A ground-state bootstrap for a spin-½ chain with XIX, XIZ, ZIX, XZ and ZX terms

Each site n ∈ ℤ has a spin ½, with Pauli matrices Xₙ, Yₙ, Zₙ, and

H = Σₙ [−XₙXₙ₊₂ + 2 (XₙZₙ₊₂ + ZₙXₙ₊₂) − XₙZₙ₊₁ − ZₙXₙ₊₁].

Without a trial state, bound ⟨ZₙZₙ₊₁⟩ and the energy per site, e, in every translation-invariant ground state.

Bounds are rounded outwards (lower ones down, upper ones up). Widths and percentages come from the printed bounds.

A ground state is stationary and no local operator A can lower its energy, so ⟨[H, A]⟩ = 0 and ⟨A†[H, A]⟩ ≥ 0. Here

[H, Xₙ] = 2i(−Xₙ₋₁Yₙ − YₙXₙ₊₁ + 2Xₙ₋₂Yₙ + 2YₙXₙ₊₂),
[H, Yₙ] = 2i(Xₙ₋₁Xₙ − Zₙ₋₁Zₙ + XₙXₙ₊₁ − ZₙZₙ₊₁ − 2Xₙ₋₂Xₙ − Xₙ₋₂Zₙ + 2Zₙ₋₂Zₙ − 2XₙXₙ₊₂ − ZₙXₙ₊₂ + 2ZₙZₙ₊₂),
[H, Zₙ] = 2i(Zₙ₋₁Yₙ + YₙZₙ₊₁ + Xₙ₋₂Yₙ − 2Zₙ₋₂Yₙ + YₙXₙ₊₂ − 2YₙZₙ₊₂).

A semidefinite program over locally translation-invariant density matrices on four spins gives only ⟨ZₙZₙ₊₁⟩ ≥ −1. Each line adds one equation, or the real part of one inequality, rescaled and with its strings translated to the origin. It was picked for its gain and brevity, from up to 12 violated ones tried at that step. Its value at the previous optimum and the program's new bound follow. Any last steps that gained almost nothing are left out.
- A = X₂ − 2Z₂ + iZ₁Y₂: ⟨2X₁X₂ + 3X₁Z₂ + 4Z₁X₂ + 6Z₁Z₂ + 2X₁X₃ − 7X₁Z₃ − 8Z₁X₃ − 6Z₁Z₃ + 4Z₁Z₄⟩ ≥ 2 (was −16.00), and now ⟨ZₙZₙ₊₁⟩ ≥ −0.649.
- A = Y₁: ⟨2X₁X₂ − 2Z₁Z₂ − 4X₁X₃ − X₁Z₃ − Z₁X₃ + 4Z₁Z₃⟩ = 0 (was 3.96), and now ⟨ZₙZₙ₊₁⟩ ≥ −0.553.
- A = 2X₁ − 2Z₁ + iY₁Z₂: ⟨8X₁X₂ + 11X₁Z₂ + 13Z₁X₂ + 16Z₁Z₂ − 4X₁X₃ − 22X₁Z₃ − 18Z₁X₃ − 20Z₁Z₃ + 4X₁Z₄ + 8Z₁Z₄⟩ ≥ 4 (was 2.50), and now ⟨ZₙZₙ₊₁⟩ ≥ −0.544.

Starting afresh from ⟨ZₙZₙ₊₁⟩ ≤ 1:
- A = X₁X₂ − Y₁Y₂ − 2Z₁X₂: ⟨X₁X₂ − 3Z₁X₂ + 2Z₁Z₂ − 2X₁X₃ + 6X₁Z₃ + 6Z₁X₃ + Z₁Z₃ + 2X₁X₄ + Z₁X₄ + 2Z₁Z₄⟩ ≤ 0 (was 5.00), and now ⟨ZₙZₙ₊₁⟩ ≤ 0.831.
- A = 2X₁ − Z₁ + iX₁Y₂: ⟨2X₁Z₂ + 2Z₁X₂ + Z₁Z₂ + X₁X₃ − 3X₁Z₃ − 3Z₁X₃ − 4Z₁Z₃⟩ ≥ 0 (was −1.18), and now ⟨ZₙZₙ₊₁⟩ ≤ 0.760.
- A = Y₁: ⟨2X₁X₂ − 2Z₁Z₂ − 4X₁X₃ − X₁Z₃ − Z₁X₃ + 4Z₁Z₃⟩ = 0 (was 2.37), and now ⟨ZₙZₙ₊₁⟩ ≤ 0.726.
- A = 2X₁X₂ − X₁Z₂ − Z₁X₂: ⟨4X₁X₂ + 5X₁Z₂ + 5Z₁X₂ − 6X₁X₃ − 10X₁Z₃ − 10Z₁X₃ − 8Z₁Z₃⟩ ≥ 0 (was −2.04), and now ⟨ZₙZₙ₊₁⟩ ≤ 0.679.

Starting afresh from e ≤ 4.306:
- A = X₁X₂ + 3Y₁Y₂: ⟨16X₁Z₂ + 16Z₁X₂ + 18X₁X₃ − 41X₁Z₃ − 41Z₁X₃ + 6X₁Z₄ + 6Z₁X₄⟩ ≥ 0 (was −88.35), and now e ≤ 0.667.
- A = X₂ + 2iX₁Y₂ + 2iY₁X₂: ⟨4X₁X₂ + X₁Z₂ + Z₁X₂ + 20X₁X₃ − 40X₁Z₃ − 40Z₁X₃ − 8Z₁Z₃ + 8X₁X₄ − 16X₁Z₄ − 16Z₁X₄⟩ ≥ 4 (was −32.73), and now e ≤ 0.400.
- A = X₁X₂ − Z₁Z₂: ⟨3X₁Z₂ + 3Z₁X₂ + 2X₁X₃ − 4X₁Z₃ − 4Z₁X₃⟩ ≥ 0 (was −1.79), and now e ≤ 0.060.

The state may be averaged over complex conjugation and over the Pauli strings that commute with H, which settles many equations. With the remaining ones that fit the window (for single strings A within it), and the inequalities of all A on k adjacent spins, the bounds are as follows. Widths are those of e, relative to the estimate |e| ≈ 3.70309 from the trial state below.

spins | k | equations | ⟨ZₙZₙ₊₁⟩ | e | width / |e| | time
3 | 1 | 1 | −0.544 to 0.726 | −4.411 to 0.001 | 119% | 0.07 s
4 | 2 | 1 | −0.492 to 0.600 | −4.411 to −0.404 | 108% | 0.09 s
5 | 3 | 14 | −0.384 to 0.329 | −3.740 to −1.302 | 66% | 0.6 s
6 | 3 | 40 | −0.372 to 0.281 | −3.7227 to −1.319 | 65% | 6 s

A matrix-product state of bond dimension 32 has ⟨ZₙZₙ₊₁⟩ = −0.3588 and proves e ≤ −3.70309. On six spins:

conditions | ⟨ZₙZₙ₊₁⟩
equations only | −0.520 to 0.793
equations, k = 1 | −0.422 to 0.659
equations, k = 2 | −0.399 to 0.493
equations, k = 3 | −0.372 to 0.281
e ≤ −3.70309 only | −0.417 to −0.279
equations, k = 3, e ≤ −3.70309 | −0.365 to −0.330

The interval from commutators, of width 0.653, is 4.7 times wider than the one from the trial energy, of width 0.138. On six spins positivity alone gives e ≥ −3.7256, and commutators raise that to −3.7227, closing about 13% of its gap to −3.70309. Without a trial state, the best bounds are −0.372 ≤ ⟨ZₙZₙ₊₁⟩ ≤ 0.281 and −3.7227 ≤ e ≤ −1.319. They come from the first table's row for six spins. The programs' certificates are not printed.